Anticommutation bounds for the Ising–Dzyaloshinskii–Moriya model on a 9-site fragment of the simple cubic lattice

With Pauli matrices X, Y, Z on 9 sites, H is the sum of
−2ZᵢZⱼ + XᵢYⱼ − YᵢXⱼ on i–j = 1–2, 1–4, 2–5, 3–5, 4–5, 5–6, 5–7, 5–8, 6–9, 8–9
Bound its lowest eigenvalue E₀.

Bounds, including those on the stars' eigenvalues, are rounded outwards (lower ones down, upper ones up). Percentages come from the printed bounds.

The 30 terms alone give E₀ ≥ −10×2 − 20×1 = −40. If strings P anticommute in pairs, (Σ cP)² = Σ c². Split H into such groups, and add up their minima:
  −2Z₁Z₂ + X₁Y₄ ≥ −√5
  X₁Y₂ − Y₁X₄ ≥ −√2
  −Y₁X₂ − 2Z₁Z₄ ≥ −√5
  −2Z₂Z₅ − Y₃X₅ − Y₅X₇ ≥ −√6
  X₂Y₅ − 2Z₄Z₅ + X₅Y₆ ≥ −√6
  −Y₂X₅ + X₃Y₅ − 2Z₅Z₈ ≥ −√6
  −2Z₃Z₅ + X₅Y₇ − Y₅X₈ ≥ −√6
  X₄Y₅ − 2Z₅Z₆ + X₅Y₈ ≥ −√6
  −Y₄X₅ − Y₅X₆ − 2Z₅Z₇ ≥ −√6
  −2Z₆Z₉ + X₈Y₉ ≥ −√5
  X₆Y₉ − Y₈X₉ ≥ −√2
  −Y₆X₉ − 2Z₈Z₉ ≥ −√5
So E₀ ≥ −4×√5 − 2×√2 − 6×√6 ≥ −26.470.

Halving some terms between two groups does better:
  −Z₁Z₂ + X₁Y₄ ≥ −√2
  −Z₁Z₂ − Y₁X₄ ≥ −√2
  X₁Y₂ − Z₁Z₄ ≥ −√2
  −Y₁X₂ − Z₁Z₄ ≥ −√2
  −2Z₂Z₅ − Y₃X₅ + X₄Y₅ ≥ −√6
  X₂Y₅ − 2Z₄Z₅ + X₅Y₇ ≥ −√6
  −Y₂X₅ − 2Z₅Z₆ − Y₅X₈ ≥ −√6
  −2Z₃Z₅ + X₅Y₆ − Y₅X₇ ≥ −√6
  X₃Y₅ − Y₄X₅ − 2Z₅Z₈ ≥ −√6
  −Y₅X₆ − 2Z₅Z₇ + X₅Y₈ ≥ −√6
  −Z₆Z₉ + X₈Y₉ ≥ −√2
  −Z₆Z₉ − Y₈X₉ ≥ −√2
  X₆Y₉ − Z₈Z₉ ≥ −√2
  −Y₆X₉ − Z₈Z₉ ≥ −√2
So E₀ ≥ −8×√2 − 6×√6 ≥ −26.011.

Or split H into stars, each with half of each of one site's bonds. Their lowest eigenvalues are at least −2.001 for {1,2,4,6,8,9}, −1.001 for {3,7} and −6.001 for {5}, so E₀ ≥ −20.009.

From above, take a stabilizer state with Z₁Z₂ = Z₁Z₄ = Z₂Z₅ = Z₃Z₅ = Z₅Z₆ = Z₅Z₇ = Z₅Z₈ = Z₆Z₉ = +1. Then Z₄Z₅ = Z₁Z₂·Z₁Z₄·Z₂Z₅ = +1 and Z₈Z₉ = Z₅Z₆·Z₅Z₈·Z₆Z₉ = +1. The other 20 terms average 0, as each anticommutes with one of these (X₁Y₂ with Z₁Z₄, Y₁X₂ with Z₁Z₄, X₁Y₄ with Z₁Z₂, Y₁X₄ with Z₁Z₂, X₂Y₅ with Z₁Z₂, Y₂X₅ with Z₁Z₂, X₃Y₅ with Z₂Z₅, Y₃X₅ with Z₂Z₅, …). So E₀ ≤ −10×2 = −20.

Diagonalization certifies −20.00001 ≤ E₀ ≤ −19.99999. Relative to that upper bound, the groups are 30% off, the stars 0.045% and the stabilizer state <0.001%. A moment bound minimizes ⟨H⟩ requiring only ⟨O†O⟩ ≥ 0, for O in the span of 1 and:
  the 27 single Paulis (69 moments after symmetry): no gain over −40
  the 30 terms, knowing only which anticommute (Lovász): E₀ ≥ −25.196, 26% off
  the terms, with their true products (129 moments): E₀ ≥ −20.00001, <0.001% off
  + all strings on a site or bond (246 moments, 0.3 s): E₀ ≥ −20.00001, <0.001% off
  + products of touching terms (1158 moments, 2 s): E₀ ≥ −20.00001, <0.001% off
  + products of any two terms (2508 moments, 25 s): E₀ ≥ −20.00001, <0.001% off

Uncertified means of each type of term:
term | Lovász | last relaxation | a ground state
ZZ | 0.799 | 1.000 | 1.000
XY | −0.461 | 0.000 | 0.000
YX | 0.461 | 0.000 | 0.000